The least kinetic energy at given moments

(a) A state of a particle on the line has ⟨x⟩ = 8/13, ⟨x²⟩ = 47/26, ⟨x³⟩ = 18/13, ⟨x⁴⟩ = 291/52, ⟨x⁵⟩ = 60/13 and ⟨x⁶⟩ = 2445/104. Bound the least possible value T of ‖∇ψ‖² for such a state, with ‖ψ‖ = 1.
(b) As in (a), with ⟨x⟩ = 1, ⟨x²⟩ = 7/4, ⟨x³⟩ = 9/4, ⟨x⁴⟩ = 21/4, ⟨x⁵⟩ = 15/2 and ⟨x⁶⟩ = 345/16.
(c) As in (a), with ⟨x⟩ = 8/7, ⟨x²⟩ = 71/42, ⟨x³⟩ = 18/7, ⟨x⁴⟩ = 137/28, ⟨x⁵⟩ = 60/7 and ⟨x⁶⟩ = 1095/56.

Bounds are rounded outwards (lower ones down, upper ones up). Gaps and percentages come from the rounded numbers as printed.

(a) Every real W(x) gives T ≥ ⟨W′ − W²⟩. For W = ΣaᵢWᵢ that is a·b − a·Ma, with bᵢ = ⟨Wᵢ′⟩ and Mᵢⱼ = ⟨WᵢWⱼ⟩, and it is largest at Ma = b/2.

Take W₁ = 1:
  b₁ = 0
  M₁₁ = 1
That gains nothing.

Add W₂ = x:
  b₂ = 1
  M₁₂ = ⟨x⟩ = 8/13
  M₂₂ = ⟨x²⟩ = 47/26
The best field is W = 169x/483 − 104/483, so T ≥ ((169/483)·1)/2 = 169/966 > 0.174.

Add W₃ = x²:
  b₃ = ⟨2x⟩ = 16/13
  M₁₃ = ⟨x²⟩ = 47/26
  M₂₃ = ⟨x³⟩ = 18/13
  M₃₃ = ⟨x⁴⟩ = 291/52
The best field is W = 284x²/1243 + 8759x/28589 − 17198/28589, so T ≥ ((8759/28589)·1 + (284/1243)·(16/13))/2 > 0.293.

Add W₄ = x³:
  b₄ = ⟨3x²⟩ = 141/26
  M₁₄ = ⟨x³⟩ = 18/13
  M₂₄ = ⟨x⁴⟩ = 291/52
  M₃₄ = ⟨x⁵⟩ = 60/13
  M₄₄ = ⟨x⁶⟩ = 2445/104
The best field is W = 34932x³/234295 + 76964x²/515449 − 447199x/2577245 − 952478/2577245, so T ≥ (−(447199/2577245)·1 + (76964/515449)·(16/13) + (34932/234295)·(141/26))/2 > 0.409.

The given moments are those of ψ = (1 + x + 2x²)φ with φ = e^(−x²/2), as follows from x being Gaussian with mean 0 and variance 1/2 under φ². In those averages
  norm = ⟨4x⁴ + 4x³ + 5x² + 2x + 1⟩ = 3 + 5/2 + 1 = 13/2
  kinetic = ⟨4x⁶ + 4x⁵ − 11x⁴ − 10x³ + 7x² + 6x + 1⟩ = 15/2 − 33/4 + 7/2 + 1 = 15/4
so T ≤ (15/4)/(13/2) = 15/26 < 0.577.

So 0.409 ≤ T ≤ 0.577, a gap of 29% of the upper bound. The successive lower bounds 0.174, 0.293 and 0.409 reach 30%, 51% and 71% of it.

(b) Take W₁ = 1:
  b₁ = 0
  M₁₁ = 1
That gains nothing.

Add W₂ = x:
  b₂ = 1
  M₁₂ = ⟨x⟩ = 1
  M₂₂ = ⟨x²⟩ = 7/4
The best field is W = 2x/3 − 2/3, so T ≥ ((2/3)·1)/2 = 1/3 > 0.333.

Add W₃ = x²:
  b₃ = ⟨2x⟩ = 2
  M₁₃ = ⟨x²⟩ = 7/4
  M₂₃ = ⟨x³⟩ = 9/4
  M₃₃ = ⟨x⁴⟩ = 21/4
The best field is W = 32x²/89 + 38x/89 − 94/89, so T ≥ ((38/89)·1 + (32/89)·2)/2 = 51/89 > 0.573.

Add W₄ = x³:
  b₄ = ⟨3x²⟩ = 21/4
  M₁₄ = ⟨x³⟩ = 9/4
  M₂₄ = ⟨x⁴⟩ = 21/4
  M₃₄ = ⟨x⁵⟩ = 15/2
  M₄₄ = ⟨x⁶⟩ = 345/16
The best field is W = 30x³/1511 + 518x²/1511 + 542x/1511 − 1516/1511, so T ≥ ((542/1511)·1 + (518/1511)·2 + (30/1511)·(21/4))/2 = 3471/6044 > 0.574.

The given moments are those of ψ = (1 + 2x + 2x²)φ with φ = e^(−x²/2), as follows from x being Gaussian with mean 0 and variance 1/2 under φ². In those averages
  norm = ⟨4x⁴ + 8x³ + 8x² + 4x + 1⟩ = 3 + 4 + 1 = 8
  kinetic = ⟨4x⁶ + 8x⁵ − 8x⁴ − 20x³ + x² + 12x + 4⟩ = 15/2 − 6 + 1/2 + 4 = 6
so T ≤ 6/8 = 3/4 = 0.75.

So 0.574 ≤ T ≤ 0.750, a gap of 23% of the upper bound. The successive lower bounds 0.333, 0.573 and 0.574 reach 44%, 76% and 77% of it.

(c) Take W₁ = 1:
  b₁ = 0
  M₁₁ = 1
That gains nothing.

Add W₂ = x:
  b₂ = 1
  M₁₂ = ⟨x⟩ = 8/7
  M₂₂ = ⟨x²⟩ = 71/42
The best field is W = 147x/113 − 168/113, so T ≥ ((147/113)·1)/2 = 147/226 > 0.650.

Add W₃ = x²:
  b₃ = ⟨2x⟩ = 16/7
  M₁₃ = ⟨x²⟩ = 71/42
  M₂₃ = ⟨x³⟩ = 18/7
  M₃₃ = ⟨x⁴⟩ = 137/28
The best field is W = 4428x²/13829 + 10623x/13829 − 19626/13829, so T ≥ ((10623/13829)·1 + (4428/13829)·(16/7))/2 > 0.750.

Add W₄ = x³:
  b₄ = ⟨3x²⟩ = 71/14
  M₁₄ = ⟨x³⟩ = 18/7
  M₂₄ = ⟨x⁴⟩ = 137/28
  M₃₄ = ⟨x⁵⟩ = 60/7
  M₄₄ = ⟨x⁶⟩ = 1095/56
The best field is W = −123140x³/786429 + 5956x²/12483 + 341611x/262143 − 165434/87381, so T ≥ ((341611/262143)·1 + (5956/12483)·(16/7) − (123140/786429)·(71/14))/2 > 0.799.

The given moments are those of ψ = (1 + 3x + 2x²)φ with φ = e^(−x²/2), as follows from x being Gaussian with mean 0 and variance 1/2 under φ². In those averages
  norm = ⟨4x⁴ + 12x³ + 13x² + 6x + 1⟩ = 3 + 13/2 + 1 = 21/2
  kinetic = ⟨4x⁶ + 12x⁵ − 3x⁴ − 30x³ − 9x² + 18x + 9⟩ = 15/2 − 9/4 − 9/2 + 9 = 39/4
so T ≤ (39/4)/(21/2) = 13/14 < 0.929.

So 0.799 ≤ T ≤ 0.929, a gap of 14% of the upper bound. The successive lower bounds 0.650, 0.750 and 0.799 reach 70%, 81% and 86% of it.